Anharmonic zero-point energy of SbH₂

In dimensionless normal coordinates q ∈ ℝ³, without rotational and Coriolis terms, model SbH₂ by H = Σωᵢ(pᵢ² + qᵢ²)/2 + V₃ + V₄ + 0.15Σqᵢ⁶, with pᵢ = −i∂ᵢ. In cm⁻¹, ω₁ = 1921 (Sb–H stretch), ω₂ = 1917 (Sb–H stretch) and ω₃ = 842 (bend), and

V₃ = −388q₁²q₂ − 128q₂³ + 51q₂q₃²,
V₄ = 12q₁⁴ + 69q₁²q₂² − 32q₁²q₃² + 11q₂⁴ − 26q₂²q₃² + 0.2q₃⁴.

These are the leading terms, rounded, of a fit to B3LYP/def2-TZVPP gradients, and the sextic wall is added by hand. Bound the lowest eigenvalue E. All claims are about this model, not about experiment.

Bounds, including any figure marked "at least", are rounded outwards (lower ones down, upper ones up), and the threshold for t is rounded up. Widths and percentages come from the printed numbers.

The wall is needed. Without it, the potential along q = t(0, 1, 1) is 1379.5t² − 77t³ − 14.8t⁴, negative beyond t = 7.40, so a wave packet moved out there has arbitrarily low energy.

The harmonic ground state has energy 2340, plus ¾(12 + 11 + 0.2) + ¼(69 − 32 − 26) = 20.15 from V₄ and 0.84375 from the wall. So E ≤ 2360.99375. At second order, V₃'s mean slopes lower this by 360.5²/3834 = 33.90, and its three-quantum states by 8.85 (6.54 from q₁²q₂). The result, 2318.24, is no bound.

For polynomials Wᵢ(q), ‖(∂ᵢ + Wᵢ)ψ‖² ≥ 0 says that pᵢ² ≥ ∂ᵢWᵢ − Wᵢ². So E ≥ L if the potential plus Σωᵢ(∂ᵢWᵢ − Wᵢ²)/2 − L is a sum of squares. A semidefinite program finds W and Gram matrices of sizes 8, 5, 5 and 2, which are then made exact and checked. The slack is the distance from L to the best upper bound, 2320.25, relative to the 40.7 by which the harmonic state lies above that.

terms in Wᵢ | coefficients | L | slack | time
linear | 4 | 1436.3 | 2170% | 100 ms
linear, and qᵢ², qᵢ³ | 8 | 2078.2 | 595% | 80 ms
any quadratic (without qᵢ³) | 9 | 2088.8 | 569% | 90 ms
cubic in qᵢ and one other mode | 18 | 2311.7 | 21% | 80 ms
any cubic | 18 | 2311.7 | 21% | 80 ms

Ritz's method gives E ≤ 2328.16 with up to 2 quanta (10 states), 2320.31 with up to 4 quanta (35 states), 2320.26 with up to 6 quanta (84 states) and 2320.25 with up to 14 quanta (680 states).

The last certificate's largest terms are

W₁ ≈ 0.997q₁ − 0.131q₁q₂ − 0.009q₁q₃² + 0.005q₁q₂² + 0.004q₁³
W₂ ≈ 0.997q₂ − 0.126 − 0.066q₂² − 0.065q₁² + 0.012q₃²
W₃ ≈ 0.986q₃ + 0.031q₂q₃ − 0.016q₁²q₃ − 0.016q₂²q₃ + 0.001q₃³

To first order, −388q₁²q₂ calls for 2·(−388)/5759 = −0.13 as the coefficient of q₁q₂ in W₁; the optimum has −0.13. The dual program is a relaxation: it minimizes the energy over moments of q that obey just these inequalities. The next table gives the fall in L when one Wᵢ alone is kept linear, and uncertified moments for linear W / cubic W / the best Ritz state.

mode | loss | ⟨q⟩ | ⟨q²⟩ | ⟨q⁴⟩
1 (1921) | 210 | 0 | 0.905 / 0.516 / 0.511 | 26.04 / 0.60 / 0.79
2 (1917) | 140 | 0.056 / 0.188 / 0.185 | 0.638 / 0.551 / 0.545 | 12.66 / 0.72 / 0.91
3 (842) | 0.43 | 0 | 1.353 / 0.513 / 0.512 | 58.23 / 0.79 / 0.79

Of the first row's slack, the second row (one-mode terms) removes 73%, and the fourth (those and pairs of modes) 99.03%. For this model of SbH₂, 2311.7 ≤ E ≤ 2320.25, a width of 0.37% of E. The harmonic value 2340 is too high by at least 19, and the second-order one is not excluded. With the wall raised from 0.15, the same methods give [2316.1, 2322.3] (width 6.2) at 0.45 and [2322.4, 2328.9] (width 6.5) at 1.5.

Gaps and ratios use the printed bounds unless stated. Intermediate decimals and uncertified values are each rounded from full precision. The final lower bound is the row 'any cubic', and needs its whole certificate, not just the terms printed.